⁸⁷Zr in the p1/2–g9/2 shell model with a contact force, spin 1/2

⁸⁷Zr is modelled as two protons and nine neutrons outside an inert ⁷⁶Sr core, in the finite basis of the orbits 1p1/2 and 0g9/2 at ε = 0 and 0.9 MeV. They interact only through the contact force −C b³ δ(r₁ − r₂), for oscillator orbitals of length b, with C = 80 MeV. Bound E, the lowest of the 32 levels with spin I = 1/2 and either parity.

Bounds are rounded outwards (lower ones down, upper ones up). Gaps come from the printed numbers.

Diagonal elements of the interaction V, in MeV:
p1/2–p1/2, J = 0, 1: −1.44, −1.44
p1/2–g9/2, J = 4, 5: −1.02, −0.56 (T = 0) and 0, −0.46 (T = 1)
g9/2–g9/2, J = 0…9: −3.83, −1.97, −0.93, −0.86, −0.48, −0.70, −0.29, −0.76, −0.15, −1.39
Between J = 0 pairs in p1/2, g9/2, V ≈ [−1.44, −1.14; −1.14, −3.83].

Average over all determinants of protons (p1/2)², neutrons (p1/2)² (g9/2)⁷. Pair counts times means of the unrounded V, isospin 0 then 1, are 3·(−1.441) + 3·(−1.441) for p1/2–p1/2, 7·(−0.764) + 21·(−0.255) for p1/2–g9/2 and 21·(−0.425) for g9/2–g9/2. With Σε = 6.3, this centroid, taken without regard to spin, is −21.97.

H is the sum over 55 pairs of V + (ε₁ + ε₂)/10, whose lowest eigenvalues, with their (J, T), are at least −4.131 (0⁺, 1), −2.237 (1⁺, 0), −1.209 (9⁺, 0) and −0.997 (1⁺, 0). So E ≥ 55·(−4.131) ≥ −227.21. By Sasaki's bound one pair state holds at most (11 − 1)/2 = 5 pairs, so filling the multiplets gives E ≥ 15·(−4.131) + 15·(−2.237) + 25·(−1.209) ≥ −125.75.

Minimizing ⟨H⟩ over two-body density matrices that obey necessary conditions gives a lower bound. Coupled to good angular momentum, the matrix has 18 entries, with ⟨I²⟩ = 3/4 and ⟨T²⟩ ≥ 63/4. D, Q and G require ⟨O†O⟩ ≥ 0 for O = aa, a†a† and a†a, and T1 and T2 require ⟨O†O + OO†⟩ ≥ 0 for a†a†a† and a†a†a, in blocks labelled by the rank, parity and isospin of O. Where a row's optimum clearly violates a block not yet imposed, one is named. The last row gives up isospin averaging, to fix exactly Z = 2 valence protons.
conditions | blocks, largest size | E ≥ | gap | violated eigenvalue | time
D | 14, 2 | −139.26 | 2560% | G(1⁺, 0): −13 | 10 ms
DQ | 28, 2 | −128.92 | 2325% | G(1⁺, 0): −4.6 | 30 ms
DG | 38, 2 | −33.54 | 162% | T2(1/2⁻, 1/2): −0.29 | 30 ms
DQG | 52, 2 | −33.54 | 162% | T2(1/2⁻, 1/2): −0.29 | 30 ms
+T1 | 93, 5 | −32.74 | 144% | T2(11/2⁺, 1/2): −0.17 | 70 ms
+T2 | 140, 16 | −29.32 | 67% | – | 0.2 s
+sharp Z | 156, 32 | −28.93 | 58% | – | 0.6 s
From above, diagonalization in the better parity sector (487 states, 70 ms) gives −26.38. So −28.93 ≤ E ≤ −26.38 MeV, with the lower bound from the +sharp Z row, whose own certificate isn't printed. Gaps to that upper bound are shares of 4.41 MeV, the trial state's gain below the centroid.

In the trial state, the DQG certificate's squares make up its gap of 7.16 MeV (G 81%, D 19%). Of its 24 G blocks, these matter most. Listed, from unrounded values, are the lowest eigenvalue at the DQ optimum, the MeV lost if the block is dropped, its squares' value in the trial state, and the main transitions in its leading square.
block | eigenvalue | loss | value | transitions
(1⁺, 0) | −4.65 | 3.6 | 0.68 | 55% p1/2→p1/2, 45% g9/2→g9/2
(5⁻, 0) | −2.68 | 3.1 | 1.42 | 56% g9/2→p1/2, 44% p1/2→g9/2
(3⁺, 0) | −1.94 | 2.0 | 0.02 | 100% g9/2→g9/2
(1⁺, 1) | −1.24 | 1.8 | 3.07 | 87% g9/2→g9/2, 13% p1/2→p1/2
(5⁺, 0) | −1.80 | 1.4 | 0.04 | 100% g9/2→g9/2
(7⁺, 0) | −1.50 | 0.84 | 0.06 | 100% g9/2→g9/2
(0⁺, 1) | 0.61 | 0.38 | 0.50 | 56% p1/2→p1/2, 44% g9/2→g9/2
(9⁺, 0) | −1.47 | 0.051 | 0.003 | 100% g9/2→g9/2

The orbits' occupations (uncertified), and the number of pairs in the fullest J = 0 isotriplet:
optimum | p1/2 | g9/2 | pairs
DQ | 2.12 | 8.88 | 29.60
DQG | 1.96 | 9.04 | 3.07
+T1 | 2.16 | 8.84 | 2.96
+T2 | 2.41 | 8.59 | 2.81
diagonalization | 1.25 | 9.75 | 2.64

The lowest level of each of these spins, with the same H, has these two lower bounds and upper bound:
I | DQG | +T2, proton number fixed exactly | E ≤
1/2 | −33.54 | −28.93 | −26.38
3/2 | −33.50 | −28.86 | −23.82
5/2 | −33.44 | −28.74 | −24.13
7/2 | −33.36 | −28.56 | −24.51
9/2 | −33.25 | −28.33 | −26.68
11/2 | −33.11 | −28.03 | −23.90
13/2 | −32.95 | −27.68 | −24.00
These figures can't order I = 1/2, 3/2, 5/2, 7/2, 11/2 or 13/2 against I = 9/2.